Shooting with a truncated series for a quadratic-plus-quartic potential in four dimensions

(a) A particle in four dimensions has H = −∇² + V with V = 4r⁴ + r² (ħ²/2m = 1). E₀ is its lowest energy with angular momentum ℓ = 3. Enclose E₀ with a few terms of a Taylor series.
(b) As in (a), with V = 4r⁴ + 4r².
(c) As in (a), with V = 4r⁴ + 9r².

(a) Writing ψ = r³Yf(r), with Y a spherical harmonic, makes f a radial function in 10 dimensions, with ∇²f = f″ + 9f′/r and weight r⁹.

Solve (H − E)Pφ = 0 by a series P = Σcₙrⁿ with c₀ = 1, and cut it off, leaving (H − E)Pφ = Rφ. If P > 0 and R ≥ 0, Barta's inequality gives E₀ ≥ E. If R ≤ 0 up to a first zero of P, then Pφ cut off there is a trial state, and E₀ ≤ E.

With E = 27 and φ = e^(−9r²/4), n(n + 8)cₙ = 9ncₙ₋₂ − (77/4)cₙ₋₄ + 4cₙ₋₆. So c₂ = 18/20 = 9/10 and c₄ = (162/5 − 77/4)/48 = 263/960. Stopping there,
  P = 263r⁴/960 + 9r²/10 + 1 > 0
  R = 263r⁸/240 − 6427r⁶/3840 + 47r⁴/32 = (263/240)r⁴(r² − 1)² + 663r⁶/1280 + 179r⁴/480 ≥ 0
so E₀ ≥ 27.

With E = 30 and φ = e^(−7r²/4), n(n + 8)cₙ = (7n − 9)cₙ₋₂ − (45/4)cₙ₋₄ + 4cₙ₋₆. So c₂ = 5/20 = 1/4 and c₄ = (19/4 − 45/4)/48 = −13/96. Stopping there,
  P(3) = 1 + 9/4 − 351/32 < 0
  −R = 13r⁸/24 − 323r⁶/128 + 105r⁴/32 = (13/24)r⁴(r² − 969/416)² + 36453r⁴/106496 ≥ 0 up to r = 3
so E₀ ≤ 30.

So 27.0 ≤ E₀ ≤ 30.0, a gap of 11% of the height above the bottom of the well. Numerically (uncertified) E₀ ≈ 28.48. On the same scale the lower bound misses it by 5.2%, and the upper by 5.3%.

(b) With E = 31 and φ = e^(−5r²/2), n(n + 8)cₙ = (10n − 1)cₙ₋₂ − 21cₙ₋₄ + 4cₙ₋₆. So c₂ = 19/20, c₄ = (741/20 − 21)/48 = 107/320 and c₆ = (6313/320 − 399/20 + 4)/84 = 403/8960. Stopping there,
  P = 403r⁶/8960 + 107r⁴/320 + 19r²/20 + 1 > 0
  R = 403r¹⁰/2240 + 503r⁸/1280 + 2969r⁶/8960 ≥ 0
so E₀ ≥ 31.

With E = 32 and φ = e^(−2r²), n(n + 8)cₙ = (8n − 8)cₙ₋₂ − 12cₙ₋₄ + 4cₙ₋₆. So c₂ = 8/20 = 2/5, c₄ = (48/5 − 12)/48 = −1/20, c₆ = (−2 − 24/5 + 4)/84 = −1/30, c₈ = (−28/15 + 3/5 + 8/5)/128 = 1/384 and c₁₀ = (3/16 + 2/5 − 1/5)/180 = 31/14400. Stopping there,
  P = 31r¹⁰/14400 + r⁸/384 − r⁶/30 − r⁴/20 + 2r²/5 + 1 = (r² − 4)²(31r⁶/14400 + 571r⁴/28800 + 9r²/160 + 1/16) + 83r⁶/2400 + 73r⁴/3600 > 0
  R = 31r¹⁴/3600 − 37r¹²/2400 + 179r¹⁰/7200 = (31/3600)r¹⁰(r² − 3/2)² + r¹²/96 + 79r¹⁰/14400 ≥ 0
so E₀ ≥ 32.

With E = 34 and φ = e^(−7r²/4), n(n + 8)cₙ = (7n − 13)cₙ₋₂ − (33/4)cₙ₋₄ + 4cₙ₋₆. So c₂ = 1/20 and c₄ = (3/4 − 33/4)/48 = −5/32. Stopping there,
  P(2) = 1 + 1/5 − 5/2 < 0
  −R = 5r⁸/8 − 953r⁶/640 + 151r⁴/160 = (5/8)r⁴(r² − 6/5)² + 7r⁶/640 + 7r⁴/160 ≥ 0 up to r = 2
so E₀ ≤ 34.

So 32.00 ≤ E₀ ≤ 34.00, a gap of 6.2% of the height above the bottom of the well. Numerically (uncertified) E₀ ≈ 32.404. On the same scale the lower bounds 31.00 and 32.00 miss it by 4.3% and 1.2%, and the upper by 4.9%.

(c) With E = 38 and φ = e^(−11r²/4), n(n + 8)cₙ = (11n − 5)cₙ₋₂ − (85/4)cₙ₋₄ + 4cₙ₋₆. So c₂ = 17/20 and c₄ = (663/20 − 85/4)/48 = 119/480. Stopping there,
  P = 119r⁴/480 + 17r²/20 + 1 > 0
  R = 119r⁸/120 − 3587r⁶/1920 + 509r⁴/480 = (119/120)r⁴(r² − 211/224)² + 51757r⁴/286720 ≥ 0
so E₀ ≥ 38.

With E = 40 and φ = e^(−2r²), n(n + 8)cₙ = (8n − 16)cₙ₋₂ − 7cₙ₋₄ + 4cₙ₋₆. So c₂ = 0/20 = 0 and c₄ = (−7)/48 = −7/48. Stopping there,
  P(2) = 1 − 7/3 < 0
  −R = 7r⁸/12 − 49r⁶/48 + 2r⁴/3 = (7/12)r⁴(r² − 7/8)² + 169r⁴/768 ≥ 0 up to r = 2
so E₀ ≤ 40.

So 38.00 ≤ E₀ ≤ 40.00, a gap of 5.2% of the height above the bottom of the well. Numerically (uncertified) E₀ ≈ 38.363. On the same scale the lower bound misses it by 0.95%, and the upper by 4.3%.